BH⁵⁺ at a bond length of 1.5: a moment bootstrap for the energy, and which identities to add

An electron moves around two fixed nuclei on the z axis: A, of charge 5, at z = −0.75, and B, of charge 1, at z = 0.75. The boron nucleus is A, not B. The electron's distances are a from A and b from B. E is the ground-state energy. In atomic units, without the constant Coulomb energy between A and B,
  H = −∇²/2 + V, with V = −5/a − 1/b.
A large variational calculation gives E ≈ −13.1674 (computed), and the continuum starts at 0. The task is to prove a lower bound without a basis set.

Use the prolate spheroidal coordinates λ = 2(a + b)/3 and μ = 2(a − b)/3, and let p = λ² − μ², so that λ ≥ 1, −1 ≤ μ ≤ 1 and V = 16μ/(3p) − 8λ/p. The lowest state is unique and has no nodes, so it is a function of λ and μ. With Δ = ∇²,
  |∇λ|² = 16(λ² − 1)/(9p), |∇μ|² = 16(1 − μ²)/(9p), ∇λ·∇μ = 0, Δλ = 32λ/(9p), Δμ = −32μ/(9p).

Let ψ be the lowest state, ⟨X⟩ the mean of X with weight |ψ|², and g = ∇ ln ψ. For any function f, ⟨f(H − E)⟩ = 0, which after integrating by parts reads
  ⟨f|g|²/2 + f(V − E) − Δf/4⟩ = 0.
For any vector field Y, integrating by parts gives
  ⟨Y·g + div Y/2⟩ = 0,
where div(h∇v) = ∇h·∇v + hΔv. Here Y and ∇f must stay bounded near the charges, have no jumps, and grow at most like a power, so that no boundary term is left. The bootstrap keeps a few of these identities, forgets that they come from a wave function, and allows any probability distribution of the configuration and of g that satisfies them. The bound is the lowest energy of any allowed distribution. An identity that this distribution already satisfies can't improve it alone. One that it violates may not either, if other distributions tie with it. To prove a bound, add the identities with multipliers, so that f and Y become sums. Completing the square in g gives
  ⟨f(V − E) − Δf/4 + div Y/2 − |Y|²/(2f)⟩ ≤ 0, provided that f ≥ 0.
So if the function in these brackets is nowhere negative with E₀ in place of E, then (E − E₀)⟨f⟩ ≥ 0, and E ≥ E₀. “Proved” means that this was verified rigorously for all configurations by Bernstein subdivision. Proved bounds are rounded down, and the gaps and their percentages come from the bounds and E as printed. Limits are for ε → 0⁺, and a vanishing probability can still add to a mean that is large there. The distributions are rounded, so they meet even the kept identities only to within about 3% of their terms.

Each round scans a list of 28 simple identities for single additions, taking each f with its matching Y. It also looks for groups, by adding all the identities up to some degree and, if they gain, dropping the least useful in turn. It sets aside additions that gain too little, are numerically doubtful, or would bring more than 6 new identities or 17 in all. Of the rest it keeps the one with the largest estimate of ln(old gap/new gap)/(n + 1), even if another has a better bound. Here n is the number of identities added, and the gap is to the computed E. Any other additions shown are picked afterwards, and only if their bounds are worse and don't nearly tie. The tests on the distributions also come afterwards, and play no part in the choice.

Start with (1) and (2):
  (1) f = 1: ⟨|g|²⟩/2 + 16⟨μ/p⟩/3 − 8⟨λ/p⟩ − E = 0.
  (2) Y = ∇λ: ⟨∇λ·g⟩ + 16⟨λ/p⟩/9 = 0.
With f = 1 and Y = 7.5∇λ, E ≥ −50 is proved, which leaves a gap of 37 to the computed E.
The allowed distribution with the lowest energy is about this one (computed), which no wave function has:
  probability 1 at λ = 1/ε + 1, μ = 0 (far away, in the midplane), with g = −7.5∇λ
  probability 15ε at λ = 1, μ = ε − 1 (at A), with g = −7.5∇λ

Round 1. Some of the candidate identities, tested on this distribution with E = −50:
  (3) Y = ∇μ: ⟨∇μ·g⟩ − 16⟨μ/p⟩/9 = 0.
    Here the left side is 0 + 13.3 ≈ 13.3.
  (4) Y = μ∇μ: ⟨μ∇μ·g⟩ + 8⟨1/p⟩/9 − 8⟨μ²/p⟩/3 = 0.
    Here the left side is 0 + 6.7 − 20.0 ≈ −13.3.
  (5) Y = λ∇μ: ⟨λ∇μ·g⟩ − 16⟨λμ/p⟩/9 = 0.
    Here the left side is 0 + 13.3 ≈ 13.3.
  (6) Y = μ∇λ: ⟨μ∇λ·g⟩ + 16⟨λμ/p⟩/9 = 0.
    Here the left side is 0 − 13.3 ≈ −13.3.
Adding identities to those kept so far would give (computed):
  (3) and (4): E ≥ −13.4
  (3): E ≥ −18.0
  (5): E ≥ −26.0
  (6): no gain (meaning under about 1% of what is left to gain)
  (4): E ≥ −14.7
Keep (3) and (4). With f = 1 and Y = 3.81∇λ + (3.03 − 0.73μ)∇μ, E ≥ −13.46 is proved, which leaves a gap of 0.29.
The allowed distribution with the lowest energy is about this one (computed), which no wave function has:
  probability 0.967 at λ = 1.14, μ = −0.88 (0.20 from A), with g = −3.81∇λ − 3.67∇μ
  probability 0.033 at λ = 1.14, μ = 1 (on the axis, 0.11 from B), with g = −3.81∇λ − 2.3∇μ

Round 2. Some of the candidate identities, tested on this distribution with E = −13.46:
  (5) as above.
    Here the left side is −3.09 + 3.06 ≈ −0.03.
  (6) as above.
    Here the left side is 3.06 − 3.06 ≈ 0.00.
  (7) Y = μ²∇μ: ⟨μ²∇μ·g⟩ + 16⟨μ/p⟩/9 − 32⟨μ³/p⟩/9 = 0.
    Here the left side is −2.10 − 2.68 + 4.07 ≈ −0.71.
  (8) f = μ: ⟨μ|g|²⟩/2 + 8⟨μ/p⟩/9 − 8⟨λμ/p⟩ + 16⟨μ²/p⟩/3 − E⟨μ⟩ = 0.
    Here the left side is −10.2 − 1.3 + 13.8 + 8.2 − 11.0 ≈ −0.5.
Adding identities to those kept so far would give (computed):
  (5): no gain
  (6): no gain
  (7): E ≥ −13.217
  (6) and (8): E ≥ −13.229
Keep (7). With f = 1 and Y = 3.774∇λ + (3.3437 − 0.74μ − 0.35μ²)∇μ, E ≥ −13.219 is proved, which leaves a gap of 0.052.
The allowed distribution with the lowest energy is about this one (computed), which no wave function has:
  probability 0.756 at λ = 1.141, μ = −0.77 (0.28 from A), with g = −3.77∇λ − 3.71∇μ
  probability 0.24 at λ = 1.14, μ = −1 (on the axis, 0.11 from A), with g = −3.77∇λ − 3.73∇μ
  probability 0.004 at λ = 1.14, μ = 1 (on the axis, 0.11 from B), with g = −3.77∇λ − 2.25∇μ

Round 3. Some of the candidate identities, tested on this distribution with E = −13.219:
  (9) f = λ: ⟨λ|g|²⟩/2 − 8⟨λ/p⟩/9 − 8⟨λ²/p⟩ + 16⟨λμ/p⟩/3 − E⟨λ⟩ = 0.
    Here the left side is 14.2 − 1.9 − 19.6 − 9.8 + 15.1 ≈ −2.0.
  (10) Y = λ∇λ: ⟨λ∇λ·g⟩ + 8⟨λ²/p⟩/3 − 8⟨1/p⟩/9 = 0.
    Here the left side is −4.33 + 6.52 − 1.67 ≈ 0.52.
  (11) Y = μ³∇μ: ⟨μ³∇μ·g⟩ + 8⟨μ²/p⟩/3 − 40⟨μ⁴/p⟩/9 = 0.
    Here the left side is 1.31 + 3.86 − 5.29 ≈ −0.12.
  (6) as above.
    Here the left side is 3.24 − 3.26 ≈ −0.02.
Adding identities to those kept so far would give (computed):
  (9) and (10): no gain
  (11): E ≥ −13.190
  (6): no gain
Keep (11). With f = 1 and Y = 3.769∇λ + (3.5204 − 0.55μ − 0.52μ² − 0.19μ³)∇μ, E ≥ −13.191 is proved, which leaves a gap of 0.024.
The allowed distribution with the lowest energy is about this one (computed), which no wave function has:
  probability 0.65 at λ = 1.142, μ = −0.93 (0.16 from A), with g = −3.77∇λ − 3.73∇μ
  probability 0.35 at λ = 1.14, μ = −0.6 (0.41 from A), with g = −3.77∇λ − 3.7∇μ

Round 4. Some of the candidate identities, tested on this distribution with E = −13.191:
  (9) as above.
    Here the left side is 14.2 − 1.9 − 19.3 − 9.7 + 15.1 ≈ −1.6.
  (5) as above.
    Here the left side is −3.30 + 3.25 ≈ −0.05.
  (8) as above.
    Here the left side is −10.2 − 1.4 + 14.6 + 7.5 − 10.7 ≈ −0.2.
  (6) as above.
    Here the left side is 3.25 − 3.25 ≈ 0.00.
  (12) f = μ²: ⟨μ²|g|²⟩/2 − 8⟨1/p⟩/9 + 8⟨μ²/p⟩/3 − 8⟨λμ²/p⟩ + 16⟨μ³/p⟩/3 − E⟨μ²⟩ = 0.
    Here the left side is 8.6 − 1.6 + 3.8 − 12.9 − 6.8 + 9.1 ≈ 0.2.
  (13) Y = μ²∇λ: ⟨μ²∇λ·g⟩ + 16⟨λμ²/p⟩/9 = 0.
    Here the left side is −2.88 + 2.87 ≈ −0.01.
  (14) f = λ²: ⟨λ²|g|²⟩/2 + 8⟨1/p⟩/9 − 8⟨λ²/p⟩/3 − 8⟨λ³/p⟩ + 16⟨λ²μ/p⟩/3 − E⟨λ²⟩ = 0.
    Here the left side is 16.2 + 1.6 − 6.4 − 22.0 − 11.1 + 17.2 ≈ −4.5.
  (10) as above.
    Here the left side is −4.30 + 6.44 − 1.65 ≈ 0.49.
Adding identities to those kept so far would give (computed):
  (6) and (8): no gain
  (12) and (13): no gain
  (5), (9) and (14): E ≥ −13.1722
  (5): no gain
  (9) and (10): no gain
Keep (5), (9) and (14). Leaving one of them out would give, for example (computed):
  (5) and (9) alone: no gain
  (9) and (14) alone: E ≥ −13.1812
With f = 1 − 0.0196λ + 0.004λ² and Y = 3.6998∇λ + (3.5056 − 0.038λ − 0.535μ − 0.514μ² − 0.19μ³)∇μ, E ≥ −13.1724 is proved, which leaves a gap of 0.0050.
The allowed distribution with the lowest energy is left out, because once rounded it would make an addition that gains look useless.

Round 5. Some of the candidate identities:
  (15) Y = λ²∇λ: ⟨λ²∇λ·g⟩ + 32⟨λ³/p⟩/9 − 16⟨λ/p⟩/9 = 0.
  (16) f = λμ: ⟨λμ|g|²⟩/2 + 16⟨λμ²/p⟩/3 − 8⟨λ²μ/p⟩ − E⟨λμ⟩ = 0.
  (17) Y = λμ∇λ: ⟨λμ∇λ·g⟩ + 8⟨λ²μ/p⟩/3 − 8⟨μ/p⟩/9 = 0.
Adding identities to those kept so far would give (computed):
  (15): E ≥ −13.1719
  (6) and (8): E ≥ −13.1720
  (12) and (13): E ≥ −13.1717
  (16) and (17): E ≥ −13.1720
  (6), (8), (12) and (13): E ≥ −13.1690
Keep (6), (8), (12) and (13). Leaving one of them out would give, for example (computed):
  (6), (8) and (12) alone: E ≥ −13.1716
  (6), (8) and (13) alone: E ≥ −13.1716
With f = 1 − 0.02384λ − 0.384μ + 0.005λ² − 0.246μ² and Y = (3.70019 − 1.45μ − 0.95μ²)∇λ + (3.42274 − 0.084λ − 1.935μ − 1.073μ² − 0.04μ³)∇μ, E ≥ −13.16911 is proved, which leaves a gap of 0.0017.
The allowed distribution with the lowest energy is about this one (computed), which no wave function has:
  probability 0.38 at λ = 1.081, μ = −0.94 (0.11 from A), with g = −3.76∇λ − 3.77∇μ
  probability 0.28 at λ = 1.468, μ = −0.91 (0.42 from A), with g = −3.77∇λ − 3.75∇μ
  probability 0.28 at λ = 1.085, μ = −0.6 (0.36 from A), with g = −3.77∇λ − 3.67∇μ
  probability 0.06 at λ = 1.468, μ = −0.64 (0.62 from A), with g = −3.78∇λ − 3.67∇μ

Round 6. Some of the candidate identities, tested on this distribution with E = −13.16911:
  (10) as above.
    Here the left side is −4.86 + 6.64 − 1.71 ≈ 0.07.
  (18) f = μ³: ⟨μ³|g|²⟩/2 − 8⟨μ/p⟩/3 + 16⟨μ³/p⟩/3 − 8⟨λμ³/p⟩ + 16⟨μ⁴/p⟩/3 − E⟨μ³⟩ = 0.
    Here the left side is −7.6 + 4.5 − 7.2 + 12.2 + 6.6 − 7.9 ≈ 0.6.
  (19) Y = μ³∇λ: ⟨μ³∇λ·g⟩ + 16⟨λμ³/p⟩/9 = 0.
    Here the left side is 2.64 − 2.71 ≈ −0.07.
  (20) Y = λ²∇μ: ⟨λ²∇μ·g⟩ − 16⟨λ²μ/p⟩/9 = 0.
    Here the left side is −3.71 + 3.85 ≈ 0.14.
  (16) as above.
    Here the left side is −12.5 + 9.0 + 17.3 − 13.2 ≈ 0.6.
  (17) as above.
    Here the left side is 4.22 − 5.78 + 1.49 ≈ −0.07.
Adding identities to those kept so far would give (computed):
  (10): E ≥ −13.16902
  (18) and (19): E ≥ −13.16865
  (20): no gain
  (16) and (17): E ≥ −13.16902
  (17): E ≥ −13.16903
Keep (18) and (19). Leaving one of them out would give, for example (computed):
  (18) alone: no gain
  (19) alone: no gain
With f = 1 − 0.0218λ − 0.249μ + 0.0045λ² − 0.286μ² − 0.1056μ³ and Y = (3.705986 − 0.94μ − 1.1μ² − 0.4μ³)∇λ + (3.48943 − 0.076λ − 1.4886μ − 1.4202μ² − 0.454μ³)∇μ, E ≥ −13.16869 is proved, which leaves a gap of 0.0013.
One more round was tried, but did not end in a better proved bound.

With 15 identities, the gap is 0.0035% of the first one, and 0.0098% of the binding energy.